An angle-dependent inverse-square term in three dimensions

(a) In polar coordinates in three dimensions, let K = −∇² − 2/r + V(θ)/r² with V = −10 cos²θ + 4 cos⁴θ (ħ²/2m = 1). Decide whether K is bounded below, and if so enclose its lowest energy E₀.
(b) As in (a), with V = −10 cos²θ + 6 cos⁴θ.
(c) As in (a), with V = −10 cos²θ + 10 cos⁴θ.

Bounds are rounded outwards (lower ones down, upper ones up). Gaps and percentages come from the rounded numbers as printed.

(a) Let Λ be the lowest level of the angular operator H = L² + V. The radial problem has Λ/r², so by Hardy's inequality K is bounded below if Λ > −1/4, and not if Λ < −1/4. The ground state of H has no node, so work among functions of θ alone. The angular Laplacian is Δψ = ψ″ + ψ′ cot θ, with weight sin θ. With c = cos θ ∈ [−1, 1], V = 4c⁴ − 10c².

For real W(θ), integrating ‖ψ′ + Wψ‖² by parts gives H = A†A + U, with A = d/dθ + W and U = V + div W − W², where div W = W′ + W cot θ. As A†A ≥ 0, Λ ≥ inf U, and a number lies under U if the difference can be written with no negative term. With W = (bc³ + ac) sin θ, U = b²c⁸ + (2ab − b²)c⁶ + (a² − 2ab + 5b + 4)c⁴ + (−a² + 3a − 3b − 10)c² − a, and inf U is largest near a = 2.56 and b = −1.24. For W = (8c/3 − 4c³/3) sin θ,
  div W = −20c⁴/3 + 12c² − 8/3 and W² = −16c⁸/9 + 80c⁶/9 − 128c⁴/9 + 64c²/9
  U = 16c⁸/9 − 80c⁶/9 + 104c⁴/9 − 46c²/9 − 8/3
  U + 163/48 = (c² − 7/20)²[(1 − c²)(88/15 − 16c²/9) + 13/175] + (8/175)(c² − 7/40)² ≥ 0
so Λ ≥ −163/48 > −3.3959.

Take ψ = 1 + 2c², so that ψ′ = −4c sin θ. Averaging over the normalized measure, ⟨cⁿ⁺²⟩/⟨cⁿ⟩ = (n + 1)/(n + 3) and odd moments vanish, so ⟨c²⟩ = 1/3, ⟨c⁴⟩ = 1/5, ⟨c⁶⟩ = 1/7 and ⟨c⁸⟩ = 1/9. Then
  norm = ⟨4c⁴ + 4c² + 1⟩ = 4/5 + 4/3 + 1 = 47/15
  kinetic = ⟨−16c⁴ + 16c²⟩ = −16/5 + 16/3 = 32/15
  potential = ⟨16c⁸ − 24c⁶ − 36c⁴ − 10c²⟩ = 16/9 − 24/7 − 36/5 − 10/3 = −3838/315
and Λ ≤ (32/15 − 3838/315)/(47/15) = −3166/987 < −3.2077.

So −3.3959 ≤ Λ ≤ −3.2077, a gap of 6.4% of Λ's distance from the Hardy limit (2.96). Numerically (uncertified) Λ ≈ −3.21078. On the same scale the lower bound misses it by 6.3%, and the upper by 0.10%. As Λ < −1/4, K is unbounded below: shrinking a state sends its energy to −∞.

(b) With c = cos θ ∈ [−1, 1], V = 6c⁴ − 10c².

With W = (bc³ + ac) sin θ, U = b²c⁸ + (2ab − b²)c⁶ + (a² − 2ab + 5b + 6)c⁴ + (−a² + 3a − 3b − 10)c² − a, and inf U is largest near a = 2.09 and b = −1.40. For W = (21c/10 − 7c³/5) sin θ,
  div W = −7c⁴ + 21c²/2 − 21/10 and W² = −49c⁸/25 + 196c⁶/25 − 1029c⁴/100 + 441c²/100
  U = 49c⁸/25 − 196c⁶/25 + 929c⁴/100 − 391c²/100 − 21/10
  U + 1798/675 = (c² − 1/3)²[(1 − c²)(343/75 − 49c²/25) + 43/300] + (107/2700)(1 − c²) ≥ 0
so Λ ≥ −1798/675 > −2.6638.

Take ψ = 1 + c², so that ψ′ = −2c sin θ. Averaging over the normalized measure, ⟨cⁿ⁺²⟩/⟨cⁿ⟩ = (n + 1)/(n + 3) and odd moments vanish, so ⟨c²⟩ = 1/3, ⟨c⁴⟩ = 1/5, ⟨c⁶⟩ = 1/7 and ⟨c⁸⟩ = 1/9. Then
  norm = ⟨c⁴ + 2c² + 1⟩ = 1/5 + 2/3 + 1 = 28/15
  kinetic = ⟨−4c⁴ + 4c²⟩ = −4/5 + 4/3 = 8/15
  potential = ⟨6c⁸ + 2c⁶ − 14c⁴ − 10c²⟩ = 2/3 + 2/7 − 14/5 − 10/3 = −544/105
and Λ ≤ (8/15 − 544/105)/(28/15) = −122/49 < −2.4897.

So −2.6638 ≤ Λ ≤ −2.4897, a gap of 7.7% of Λ's distance from the Hardy limit (2.25). Numerically (uncertified) Λ ≈ −2.49572. On the same scale the lower bound misses it by 7.5%, and the upper by 0.27%. As Λ < −1/4, K is unbounded below: shrinking a state sends its energy to −∞.

(c) With c = cos θ ∈ [−1, 1], V = 10c⁴ − 10c².

With W = (bc³ + ac) sin θ, U = b²c⁸ + (2ab − b²)c⁶ + (a² − 2ab + 5b + 10)c⁴ + (−a² + 3a − 3b − 10)c² − a, and inf U is largest near a = 1.27 and b = −1.98. For W = (5c/4 − 39c³/20) sin θ,
  div W = −39c⁴/4 + 48c²/5 − 5/4 and W² = −1521c⁸/400 + 3471c⁶/400 − 103c⁴/16 + 25c²/16
  U = 1521c⁸/400 − 3471c⁶/400 + 107c⁴/16 − 157c²/80 − 5/4
  U + 29/20 = (c² − 1/4)²[(1521/400)(c² − 139/156)² + 137/3200] + (177/20480 − 13c²/1600) ≥ 0
so Λ ≥ −29/20 = −1.45.

Take ψ = 1 + 4c²/5 − 3c⁴/5, so that ψ′ = (12c³/5 − 8c/5) sin θ. Averaging over the normalized measure, ⟨cⁿ⁺²⟩/⟨cⁿ⟩ = (n + 1)/(n + 3) and odd moments vanish, so ⟨c²⟩ = 1/3, ⟨c⁴⟩ = 1/5, ⟨c⁶⟩ = 1/7, ⟨c⁸⟩ = 1/9, ⟨c¹⁰⟩ = 1/11 and ⟨c¹²⟩ = 1/13. Then
  norm = ⟨9c⁸/25 − 24c⁶/25 − 14c⁴/25 + 8c²/5 + 1⟩ = 1/25 − 24/175 − 14/125 + 8/15 + 1 = 3476/2625
  kinetic = ⟨−144c⁸/25 + 336c⁶/25 − 256c⁴/25 + 64c²/25⟩ = −16/25 + 48/25 − 256/125 + 64/75 = 32/375
  potential = ⟨18c¹²/5 − 66c¹⁰/5 + 4c⁸ + 108c⁶/5 − 6c⁴ − 10c²⟩ = 18/65 − 6/5 + 4/9 + 108/35 − 6/5 − 10/3 = −7888/4095
and Λ ≤ (32/375 − 7888/4095)/(3476/2625) < −1.3902.

So −1.4500 ≤ Λ ≤ −1.3902, a gap of 5.2% of Λ's distance from the Hardy limit (1.14). Numerically (uncertified) Λ ≈ −1.39071. On the same scale the lower bound misses it by 5.2%, and the upper by 0.045%. As Λ < −1/4, K is unbounded below: shrinking a state sends its energy to −∞.